A correlation in the Ising ferromagnet on a three-dimensional net with coordination 3 and 4

The infinite net has sites A, B, C and D in each cell (x,y,z). The bonds are A–B, A–B(0,1,0), A–D(0,0,−1), B–C(−1,0,0), B–D, C–D, C–D(0,−1,0) and their translates, where a bare letter means cell 0. Each site has a spin + or −, and δᵢⱼ is 1 for equal spins and 0 otherwise. The Boltzmann weight has a factor (5/3)^δᵢⱼ for each bond. Up to a shift of the energy's zero, that is H = −ΣJσᵢσⱼ with βJ = 0.255. Bound ⟨δᵢⱼ⟩ on sites A and D(0,0,−1), averaged over the lattice's symmetries, in any periodic Gibbs state.

Bounds are rounded outwards (lower ones down, upper ones up), and the gaps between them come from the printed numbers.

Averaging over lattice symmetries and reversing all spins keeps a state Gibbs. In a Gibbs state any finite set of free sites has Boltzmann probabilities given its boundary (the Dobrushin–Lanford–Ruelle equations), but the boundary's distribution is unknown. So any quantity's average lies between its least and greatest conditional mean, and terms that average to zero by symmetry may be added to it first. The tables give these conditional means, with one boundary state for each distinct row of means, and in each ⟨X⟩ is the wanted average.

Let site 0 = A be free, with the boundary 1 = B, 2 = B(0,1,0), 3 = D(0,0,−1). Take X = δ₀₃.
boundary | odds +:− | X
+++ | 125:27 | 125/152
++− | 5:3 | 3/8
+−+ | 5:3 | 5/8
X is least at ++−, so ⟨X⟩ ≥ 3/8. X is greatest at +++, so ⟨X⟩ ≤ 125/152.

Let sites 0 = A and 1 = B be free, with the boundary 2 = B(0,1,0), 3 = D(0,0,−1), 4 = A(0,−1,0), 5 = C(−1,0,0), 6 = D. Take X = δ₀₃, Y = δ₀₁, V = δ₀₂ and W = δ₁₅. By symmetry ⟨Y⟩ = ⟨V⟩ and ⟨X⟩ = ⟨W⟩.
boundary | odds ++:+−:−+:−− | X | Y | V | W | X + (4/5)(Y − V) − (2/11)(X − W) | X + (Y − V) + (2/13)(X − W)
+++++ | 3125:405:675:243 | 0.794 | 421/556 | 0.794 | 475/556 | 0.776 | 0.748
++++− | 125:45:27:27 | 85/112 | 19/28 | 85/112 | 19/28 | 0.680 | 0.691
+++−+ | 125:45:27:27 | 85/112 | 19/28 | 85/112 | 9/28 | 0.615 | 0.746
+++−− | 125:125:27:75 | 125/176 | 25/44 | 125/176 | 25/44 | 0.571 | 0.590
++−+− | 125:125:27:75 | 125/176 | 25/44 | 125/176 | 19/44 | 0.546 | 0.611
++−−− | 1125:3125:243:1875 | 0.667 | 375/796 | 0.667 | 625/796 | 0.532 | 0.453
+−+++ | 625:81:375:135 | 255/608 | 5/8 | 353/608 | 125/152 | 0.528 | 0.402
+−++− | 25:9:15:15 | 15/32 | 5/8 | 17/32 | 5/8 | 0.572 | 0.538
+−+−+ | 25:9:15:15 | 15/32 | 5/8 | 17/32 | 3/8 | 927/1760 | 0.577
+−+−− | 15:15:9:25 | 17/32 | 5/8 | 15/32 | 5/8 | 0.673 | 0.673
+−−+− | 15:15:9:25 | 17/32 | 5/8 | 15/32 | 3/8 | 0.628 | 0.712
+−−−− | 135:375:81:625 | 353/608 | 5/8 | 255/608 | 125/152 | 0.789 | 185/247
X + (4/5)(Y − V) − (2/11)(X − W) is least at +−+−+, so ⟨X⟩ ≥ 927/1760. X + (Y − V) + (2/13)(X − W) is greatest at +−−−−, so ⟨X⟩ ≤ 185/247.

Let sites 0 = A, 1 = A(0,1,0) and 2 = B(0,1,0) be free, with the boundary 3 = B, 4 = D(0,0,−1), 5 = B(0,2,0), 6 = D(0,1,−1), 7 = C(−1,1,0), 8 = D(0,1,0). Take X = (δ₀₄ + δ₁₆)/2, Y = (δ₀₂ + δ₁₂)/2, V = (δ₀₃ + δ₁₅)/2 and W = δ₂₇. By symmetry ⟨Y⟩ = ⟨V⟩ and ⟨X⟩ = ⟨W⟩.
boundary | X | Y | V | W | X + (5/7)(Y − V) − (4/15)(X − W) | X + (8/7)(Y − V) + (6/25)(X − W)
++++++ | 695/884 | 77/104 | 695/884 | 361/442 | 0.762 | 0.727
+++++− | 0.7466 | 0.6506 | 0.7466 | 361/586 | 0.643 | 0.668
++++−+ | 0.7466 | 0.6506 | 0.7466 | 225/586 | 0.581 | 0.724
++++−− | 0.697 | 125/232 | 0.697 | 625/986 | 0.567 | 0.531
+++−++ | 295/488 | 329/488 | 329/488 | 95/122 | 0.651 | 0.563
+++−+− | 83/136 | 5/8 | 5/8 | 19/34 | 0.597 | 0.623
+++−−+ | 83/136 | 5/8 | 5/8 | 15/34 | 1153/2040 | 0.651
+++−−− | 449/728 | 415/728 | 415/728 | 125/182 | 0.635 | 0.600
++−+++ | 329/488 | 329/488 | 295/488 | 95/122 | 0.752 | 0.72872
++−++− | 5/8 | 5/8 | 83/136 | 19/34 | 0.618 | 0.658
++−+−+ | 5/8 | 5/8 | 83/136 | 15/34 | 0.586 | 0.686
++−+−− | 415/728 | 415/728 | 449/728 | 125/182 | 0.568 | 0.489
++−−++ | 55/76 | 91/152 | 55/76 | 25/34 | 0.637 | 0.578
++−−+− | 55/76 | 91/152 | 55/76 | 1/2 | 0.575 | 0.635
+−+−++ | 15/34 | 5/8 | 19/34 | 25/34 | 0.567 | 0.446
+−+−+− | 1/2 | 5/8 | 1/2 | 1/2 | 0.589 | 0.643
+−+−−− | 19/34 | 5/8 | 15/34 | 25/34 | 0.737 | 0.727
+−−+++ | 1/2 | 5/8 | 1/2 | 25/34 | 0.652 | 0.586
X + (5/7)(Y − V) − (4/15)(X − W) is least at +++−−+, so ⟨X⟩ ≥ 1153/2040. X + (8/7)(Y − V) + (6/25)(X − W) is greatest at ++−+++, so ⟨X⟩ ≤ 0.7288.

Using every such identity gives a linear program for the boundary states' probabilities. Each row below adds one set of free sites, which replaces any that it contains. Gaps are relative to |⟨δᵢⱼ⟩ − 1/2|, the distance from random states, which is 0.129 at the last row's midpoint.
region added | unknowns | ⟨δᵢⱼ⟩ ≥ | ⟨δᵢⱼ⟩ ≤ | gap | time
each single site | 9 | 0.375 | 0.823 | 347% | 0.01 s
D(0,0,−1), A | 10 | 0.505 | 0.743 | 184% | <0.01 s
A, B | 26 | 0.559 | 0.707 | 115% | 0.02 s
B, D | 40 | 0.559 | 0.706 | 114% | 0.03 s
C(−1,0,0), A, B | 46 | 0.581 | 0.688 | 83% | 0.02 s
A, A(0,1,0), B(0,1,0) | 66 | 0.585 | 0.688 | 80% | 0.04 s
A, C(−1,1,0), A(0,1,0), B(0,1,0) | 50 | 0.587 | 0.688 | 78% | 0.02 s
C(−1,0,0), A, B, C(−1,1,0), B(0,1,0) | 122 | 0.596 | 0.677 | 63% | 0.06 s
D(0,0,−1), C(0,1,−1), D(0,1,−1), A, A(0,1,0), B(0,1,0) | 194 | 0.603 | 0.659 | 43% | 0.1 s
D(0,0,−1), C(0,1,−1), D(0,1,−1), A, C(−1,1,0), A(0,1,0), B(0,1,0) | 286 | 0.611 | 0.647 | 28% | 0.3 s

In row 9, the range is [0.529, 0.715] from one region and its own symmetries alone, the same with identities between single sites and [0.603, 0.659] with those between pairs. With the weight (5/3)^(δᵢⱼ) changed to w^(δᵢⱼ), row 9 gives [0.544, 0.547] at w = 6/5, [0.566, 0.578] at w = 4/3, [0.634, 0.860] at w = 5/2 and [0.618, 0.975] at w = 4.